Lower bounds from spin-reflection positivity for a C₉H₉ radical with one square in the Pariser–Parr–Pople model

The molecule is C₉H₉, with the SMILES [CH2]C=C(C=C)C1=CC=C1. Its nine carbons, numbered in that order, have one π orbital each, and the nine bonds are 1–2–3–4–5, 6–7–8–9, 3–6 and 6–9. The Hamiltonian is H = −t Σ hᵢⱼ + U Σ nᵢ↑nᵢ↓ + Σ Vᵢⱼ(nᵢ − 1)(nⱼ − 1), where hᵢⱼ = Σσ (c†ᵢσ cⱼσ + h.c.) hops along a bond. Here t = 2.4 eV and U = 11.13 eV. The geometry is idealized as flat, with bonds of 1.4 Å, regular rings, radial bonds from the rings and 120° angles in the chains; 1–2–3–4, 6–3–4–5 and 2–3–6–7 are trans. The last sum has each pair of atoms once. At r Å apart, Vᵢⱼ is the Mataga–Nishimoto form U/(1 + Ur/14.4) rounded to 0.01 eV, which at the shortest distances gives 5.35 eV at 1.40 Å, 4.40 eV at 1.98 Å and 3.87 eV at 2.425 Å.

E(M) is the lowest energy of this finite lattice model with nine π electrons and Sᶻ = M, that is, with total spin at least M. We certify these energies and the spin gap.

Bounds are rounded outwards (lower ones down, upper ones up), unless marked ≈. Differences and percentages come from the printed numbers, and errors marked < are rounded up.

Atoms 1, 3, 5, 7 and 9 form one sublattice, against four in the other, and we start from half the difference, M = 1/2. Exchange particles and holes for the down spins, with a sign on one sublattice. A state becomes a 126×126 matrix W, indexed by the occupations a of five up electrons and b of five down holes. H acts as L(W) = TW + WT + D∘W, where T is the spinless hopping, ∘ multiplies entries, and D(a, b) = ½Σᵢⱼ Vᵢⱼ(aᵢ − bᵢ)(aⱼ − bⱼ) with Vᵢᵢ = 11.13 eV. Moving one electron from atom 1 to 2 costs D = 11.13 − 5.35 = 5.78 eV. The matrix V has no eigenvalue below 4.54 eV, so the cross term −a·Vb is minus a Gram matrix.

Replacing a Hermitian W by |W| can't raise that term and changes no other, so some lowest state has W₀ ⪰ 0 (Lieb). If W ≻ 0 and L(W) ⪰ eW, then E(1/2) tr(W₀W) = tr(W₀L(W)) ≥ e tr(W₀W). This matrix form of Barta's bound needs only 126×126 factorizations for 15,876 amplitudes. The Hückel levels are ±5.461, ±3.928, ±2.400, ±0.911 and 0 eV. W = 1 has L(W) = 2T, so the lowest five give e ≈ 2×(−12.700) = −25.400 eV. The best determinant found gives −13.74492 eV and a converged Lanczos vector −15.37652 eV. Errors below are measured from the latter, as shares of the correlation energy between the two, 1.63160 eV.

The matrix exp(−βT) is a projected spin-density-wave state, and multiplying its entries by exp(−gD), a Jastrow factor, keeps it positive (β and g are in 1/eV). With tr W² = 1 and δ = 10⁻⁷ added to the diagonal, the largest e and the Rayleigh quotient bracket E(1/2) (a dash is below −100):

β | g = 0 | g = 0.02 | g = 0.05 | g = 0.07 | g = 0.1
0.15 | [−18.4, −11.6] | [−18.9, −10.9] | [−19.6, −9.8] | [−20.1, −9.1] | [−20.7, −8.0]
0.3 | [−57, −14.1] | [−22.5, −14.1] | [−17.0, −13.7] | [−17.5, −13.2] | [−18.3, −12.2]
0.4 | [–, −14.0] | [−47, −14.46] | [−16.7, −14.55] | [−16.6, −14.3] | [−17.4, −13.6]
0.7 | [–, −13.2] | [–, −14.1] | [−31, −14.89] | [−20.2, −15.07] | [−17.3, −14.86]
1.5 | [–, −12.4] | [–, −13.5] | [−50, −14.58] | [−37, −14.95] | [−29, −15.04]
3 | [–, −12.3] | [–, −13.3] | [–, −14.42] | [–, −14.82] | [–, −14.96]

The best lower bound here, at β = 0.4 and g = 0.07, errs by 75%, and the best upper bound, at β = 0.7 and g = 0.07, by 19%. Lanczos vectors grown from W = 1 needn't be positive, so δ is tuned for their lower bounds.

steps | least eigenvalue of W | δ | E(1/2) ≥ | error | E(1/2) ≤ | error
4 | −0.03 | 0.1 | −18.37 | 183% | −13.532 | 113%
8 | −0.009 | 0.03 | −17.29 | 117% | −15.137 | 15%
12 | −0.006 | 0.1 | −19.56 | 256% | −15.322 | 3.3%
16 | −9×10⁻⁴ | 0.01 | −17.39 | 123% | −15.3709 | 0.34%
24 | −2×10⁻⁵ | 0.001 | −16.20 | 50% | −15.37642 | 0.0061%
32 | 5×10⁻⁶ | 10⁻⁴ | −15.387 | 0.64% | −15.37652 | <0.0007%

After 88 Lanczos steps, W's eigenvalues begin 0.844, 0.308, 0.218, 0.200 and 0.180. With δ = 10⁻⁹ it proves −15.37653 ≤ E(1/2) ≤ −15.37652 eV, in 0.2 s. Other sectors go the same way.

M | size of W | free electrons | E(M) ≥ | E(M) ≤ | E(M) − E(M − 1)
1/2 | 126 | −25.400 | −15.3766 | −15.3765 | –
3/2 | 84 | −23.578 | −14.1491 | −14.1490 | [1.2274, 1.2276]
5/2 | 36 | −18.778 | −11.3302 | −11.3301 | [2.8188, 2.8190]
7/2 | 9 | −10.922 | −6.5712 | −6.5711 | [4.7589, 4.7591]
9/2 | 1 | 0.000 | 0.0000 | 0.0000 | [6.5711, 6.5712]

So the ground state is a doublet, and the lowest state of higher spin is 1.2274 to 1.2276 eV above it, against 1.822 eV for free electrons.